¹¹B in the p3/2–p1/2 shell model with a Gaussian force

¹¹B is modelled as three protons and four neutrons outside an inert ⁴He core, in the finite basis of the orbits 0p3/2 and 0p1/2 at ε = 0 and 3 MeV. They interact only through the force v exp(−r₁₂²/(0.6 b)²), for oscillator orbitals of length b, with v = −72, −48, 24 and 120 MeV in triplet-even, singlet-even, triplet-odd and singlet-odd states. Bound the ground-state energy E, the lowest of 62 levels.

Bounds are rounded outwards (lower ones down, upper ones up). Gaps come from the printed numbers.

Diagonal elements of the interaction V, in MeV:
p3/2–p3/2, J = 0…3: −1.93, −1.23, −0.34, −2.19
p3/2–p1/2, J = 1, 2: −2.83, −2.19 (T = 0) and 0.22, −0.90 (T = 1)
p1/2–p1/2, J = 0, 1: −0.86, −1.55
Between J = 0 pairs in p3/2, p1/2, V ≈ [−1.93, −1.52; −1.52, −0.86].

Average over all determinants of protons (p3/2)³, neutrons (p3/2)⁴. Pair counts times means of the unrounded V, isospin 0 then 1, are 7.5·(−1.904) + 13.5·(−0.607) for p3/2–p3/2. With Σε = 0, this centroid gives E ≤ −22.47.

H is the sum over 21 pairs of V + (ε₁ + ε₂)/6, whose lowest eigenvalues, with their (J, T), are at least −4.186 (1, 0), −2.732 (0, 1), −2.195 (3, 0) and −1.695 (2, 0). So E ≥ 21·(−4.186) ≥ −87.91. By Sasaki's bound one pair state holds at most (7 − 1)/2 = 3 pairs, so filling the multiplets gives E ≥ 9·(−4.186) + 9·(−2.732) + 3·(−2.195) ≥ −68.85.

Minimizing ⟨H⟩ over two-body density matrices that obey necessary conditions gives a lower bound. Coupled to good angular momentum, the matrix has 15 entries, with ⟨T²⟩ ≥ 3/4. D, Q and G require ⟨O†O⟩ ≥ 0 for O = aa, a†a† and a†a, and T1 and T2 require ⟨O†O + OO†⟩ ≥ 0 for a†a†a† and a†a†a, in blocks labelled by the rank and isospin of O. Where a row's optimum clearly violates a block not yet imposed, one is named.
conditions | blocks, largest size | E ≥ | gap | violated eigenvalue | time
D | 6, 3 | −68.27 | 1485% | G(1, 0): −3.0 | 20 ms
DQ | 12, 3 | −41.22 | 549% | G(1, 0): −1.3 | 20 ms
DG | 14, 4 | −28.29 | 101% | Q(1, 0): −0.040 | 30 ms
DQG | 20, 4 | −28.16 | 97% | T2(3/2, 1/2): −0.11 | 30 ms
+T1 | 27, 5 | −27.14 | 62% | T2(3/2, 1/2): −0.042 | 40 ms
+T2 | 36, 17 | −27.02 | 57% | – | 80 ms
From above, Hartree–Fock (80 ms) gives −23.72 and diagonalization (62 states, 10 ms) gives −25.36. So −27.02 ≤ E ≤ −25.36 MeV, with the lower bound from the +T2 row, whose own certificate isn't printed. Gaps to that upper bound are shares of 2.89 MeV, the trial state's gain below the centroid.

In the trial state, the DQG certificate's squares make up its gap of 2.80 MeV (G 90%, Q 10%). Of its 8 G blocks, these matter most. Listed, from unrounded values, are the lowest eigenvalue at the DQ optimum, the MeV lost if the block is dropped, its squares' value in the trial state, and the main transitions in its leading square.
block | eigenvalue | loss | value | transitions
(1, 0) | −1.27 | 4.5 | 1.27 | 53% p1/2→p3/2, 26% p1/2→p1/2, 17% p3/2→p3/2
(1, 1) | −0.19 | 0.74 | 1.17 | 53% p1/2→p3/2, 29% p3/2→p3/2, 15% p3/2→p1/2
(2, 1) | −0.15 | 0.033 | 0.07 | 71% p1/2→p3/2, 27% p3/2→p3/2

The orbits' occupations (uncertified), and the number of pairs in the fullest J = 0 isotriplet, with I the total spin:
optimum | p3/2 | p1/2 | pairs | ⟨I²⟩
DQ | 5.01 | 1.99 | 6.44 | −30.1
DQG | 5.69 | 1.31 | 1.97 | 0.1
+T1 | 6.23 | 0.77 | 2.27 | 0.3
+T2 | 6.20 | 0.80 | 2.31 | 0.5
Hartree–Fock | 6.12 | 0.88 | 1.90 | 6.6
diagonalization | 6.17 | 0.83 | 2.13 | 3.8
The +T2 optimum is still no state, as an odd number of nucleons has ⟨I²⟩ ≥ 3/4.

Neighbouring nuclei, with the same H, have these two lower bounds and upper bound:
nucleus | DQG | +T2, proton number fixed exactly | E ≤
⁹B | −18.62 | −16.68 | −15.87
¹⁰B | −24.03 | −21.48 | −19.85
¹¹B | −28.16 | −26.30 | −25.36
¹²B | −30.46 | −27.61 | −27.37
For ¹¹B itself, fixing the proton number sharpens the result to E ≥ −26.30 MeV. Removing a neutron from ¹¹B changes E by 3.88 to 6.45 MeV. E(¹⁰B) + E(¹²B) − 2E(¹¹B) is between 1.63 and 5.38, so ¹¹B lies below its neighbours' mean.